Bounds on the charge dispersion of a superconducting island with Josephson energy −30 cos φ + 2 cos 3φ − 0.6 cos 6φ

A superconducting island has H = 4(n − g)² + V in units of its charging energy e²/2C, with V = −30 cos φ + 2 cos 3φ − 0.6 cos 6φ. The phase φ has period 2π, and n = −i d/dφ counts Cooper pairs, with no cut-off. The offset charge is g. V has a local minimum of −28.6 at φ = 0; a local minimum of 27.4 at φ = π; local maxima of 27.6 at φ ≈ ±2.88. Bound the charge dispersion, Δ, which is the ground energy at g = ½ minus that at g = 0.

Bounds, including derived ones, are rounded outwards (lower ones down, upper ones up). The relative width of Δ's interval comes from the printed numbers.

Gauging g away makes ψ periodic at g = 0 and antiperiodic at g = ½. Let E₀ be the lowest periodic level, and E₊ and E₋ the lowest even and odd antiperiodic ones, so that Δ = min(E₊, E₋) − E₀. In z = cos φ, V = −19.2z⁶ + 28.8z⁴ + 8z³ − 10.8z² − 36z + 0.6. Each of these states has the sign of a known function G, so μₜ = ∫zᵗ Gψ dφ are moments of a positive measure (Handy and Bessis). Write (H − E)Gh = GR, with primes for d/dz. Then ∫GRψ = 0 for h = zᵗ is their recursion, and their Hankel minors are nonnegative.
For E₀, with G = 1 and μ₀ = 1:
  R = (4z² − 4)h″ + 4zh′ + (−19.2z⁶ + 28.8z⁴ + 8z³ − 10.8z² − 36z + 0.6 − E)h
  −19.2μₜ₊₆ + 28.8μₜ₊₄ + 8μₜ₊₃ − 10.8μₜ₊₂ − 36μₜ₊₁ + [0.2(20t² + 3) − E]μₜ − 4t(t − 1)μₜ₋₂ = 0
  μ₆ = (3 − 5E − 180μ₁ − 54μ₂ + 40μ₃ + 144μ₄)/96
  μ₇ = (23μ₁ − 5Eμ₁ − 180μ₂ − 54μ₃ + 40μ₄ + 144μ₅)/96
  μ₈ = (−71 − 15E − 540μ₁ + 4μ₂ − 10Eμ₂ − 240μ₃ + 324μ₄ + 80μ₅)/192
  μ₄μ₆ − μ₅² = (3μ₄ − 5Eμ₄ − 180μ₁μ₄ − 54μ₂μ₄ + 40μ₃μ₄ + 144μ₄² − 96μ₅²)/96 ≥ 0
For E₊, with G = cos(φ/2) and μ₀ = 1:
  R = (4z² − 4)h″ + (8z − 4)h′ + (−19.2z⁶ + 28.8z⁴ + 8z³ − 10.8z² − 36z + 1.6 − E)h
  −19.2μₜ₊₆ + 28.8μₜ₊₄ + 8μₜ₊₃ − 10.8μₜ₊₂ − 36μₜ₊₁ + [0.8(5t² + 5t + 2) − E]μₜ − 4tμₜ₋₁ − 4t(t − 1)μₜ₋₂ = 0
  μ₆ = (8 − 5E − 180μ₁ − 54μ₂ + 40μ₃ + 144μ₄)/96
  μ₇ = (−20 + 48μ₁ − 5Eμ₁ − 180μ₂ − 54μ₃ + 40μ₄ + 144μ₅)/96
  μ₈ = (−56 − 15E − 620μ₁ + 94μ₂ − 10Eμ₂ − 240μ₃ + 324μ₄ + 80μ₅)/192
  μ₄μ₆ − μ₅² = (8μ₄ − 5Eμ₄ − 180μ₁μ₄ − 54μ₂μ₄ + 40μ₃μ₄ + 144μ₄² − 96μ₅²)/96 ≥ 0
For E₋, with G = sin(φ/2) and μ₀ = 1:
  R = (4z² − 4)h″ + (8z + 4)h′ + (−19.2z⁶ + 28.8z⁴ + 8z³ − 10.8z² − 36z + 1.6 − E)h
  −19.2μₜ₊₆ + 28.8μₜ₊₄ + 8μₜ₊₃ − 10.8μₜ₊₂ − 36μₜ₊₁ + [0.8(5t² + 5t + 2) − E]μₜ + 4tμₜ₋₁ − 4t(t − 1)μₜ₋₂ = 0
  μ₆ = (8 − 5E − 180μ₁ − 54μ₂ + 40μ₃ + 144μ₄)/96
  μ₇ = (20 + 48μ₁ − 5Eμ₁ − 180μ₂ − 54μ₃ + 40μ₄ + 144μ₅)/96
  μ₈ = (−56 − 15E − 460μ₁ + 94μ₂ − 10Eμ₂ − 240μ₃ + 324μ₄ + 80μ₅)/192
  μ₄μ₆ − μ₅² = (8μ₄ − 5Eμ₄ − 180μ₁μ₄ − 54μ₂μ₄ + 40μ₃μ₄ + 144μ₄² − 96μ₅²)/96 ≥ 0

An h with R > 0 contradicts this, and so excludes E. For G = 1 and E = −19,
  h = −z² − z + 0.2
  h′ = −2z − 1
  h″ = −2
  R = 19.2z⁸ + 19.2z⁷ − 32.64z⁶ − 36.8z⁵ + 8.56z⁴ + 48.4z³ − 1.76z² − 30.8z + 11.92
R is positive for −1 < z < 1, with minimum 0.80 at z ≈ 0.659. Here h changes sign at z ≈ 0.171. Kept only where h < 0, so that hR < 0, the test function is a trial state of energy below E, so E₀ < −19.
For G = cos(φ/2) and E = −22.8,
  h = z² + 0.6z + 0.5
  h′ = 2z + 0.6
  h″ = 2
  R = −19.2z⁸ − 11.52z⁷ + 19.2z⁶ + 25.28z⁵ + 8.4z⁴ − 38.48z³ + 21.4z² − 6.56z + 1.8
R is positive for −1 < z < 1. As h > 0 too, the local energy E + R/h exceeds E, and E₊ > −22.8 (Barta).
The table has the best bounds found as more moments are used, each with an exactly checked h. Diagonalization guides the search for E.

moments up to | E₀ | E₊ | E₋ | Δ | seconds
z⁶ | [−28.7, 27.7] | [−27.7, 28.7] | [−27.7, 28.8] | ≤ 57.4 | 0.06
z⁸ | [−23.0, −20.0] | [−22.6, −21.1] | [−12.2, −2.2] | ≤ 1.9 | 0.07
z¹⁰ | [−22.39, −21.56] | [−22.36, −21.56] | [−9.5, −8.50] | ≤ 0.83 | 0.08
z¹² | [−22.12, −21.82] | [−22.06, −21.87] | [−9.30, −8.69] | ≤ 0.25 | 0.09
z¹⁶ | [−21.9768, −21.9755] | [−21.9767, −21.9755] | [−8.9412, −8.9393] | ≤ 0.0013 | 0.2
z²⁰ | [−21.9761564, −21.9761469] | [−21.9761095, −21.9761076] | [−8.940272, −8.940237] | [0.0000374, 0.0000488] | 0.3
z²⁴ | [−21.97615175, −21.97615160] | [−21.976108648, −21.976108579] | [−8.94025375, −8.94025350] | [0.000042952, 0.000043171] | 0.4
z²⁸ | [−21.9761516717, −21.9761516710] | [−21.9761086155, −21.9761086148] | [−8.9402536156, −8.9402536151] | [0.0000430555, 0.0000430569] | 0.4

The last interval for Δ has a width of 3.3×10⁻⁵ times its midpoint. At g = ½ the ground state is even about φ = 0 in this gauge, and the first excitation energy lies in [13.0358549992, 13.0358550004].

The same method gives Δ as the capacitance is scaled, with V and the unit of energy kept. The factors 2 and 3 were not tried, as diagonalization gives too small a Δ there.

factor | Δ
0.5 | [0.0040680, 0.0040705]
1 | [0.0000430555, 0.0000430569]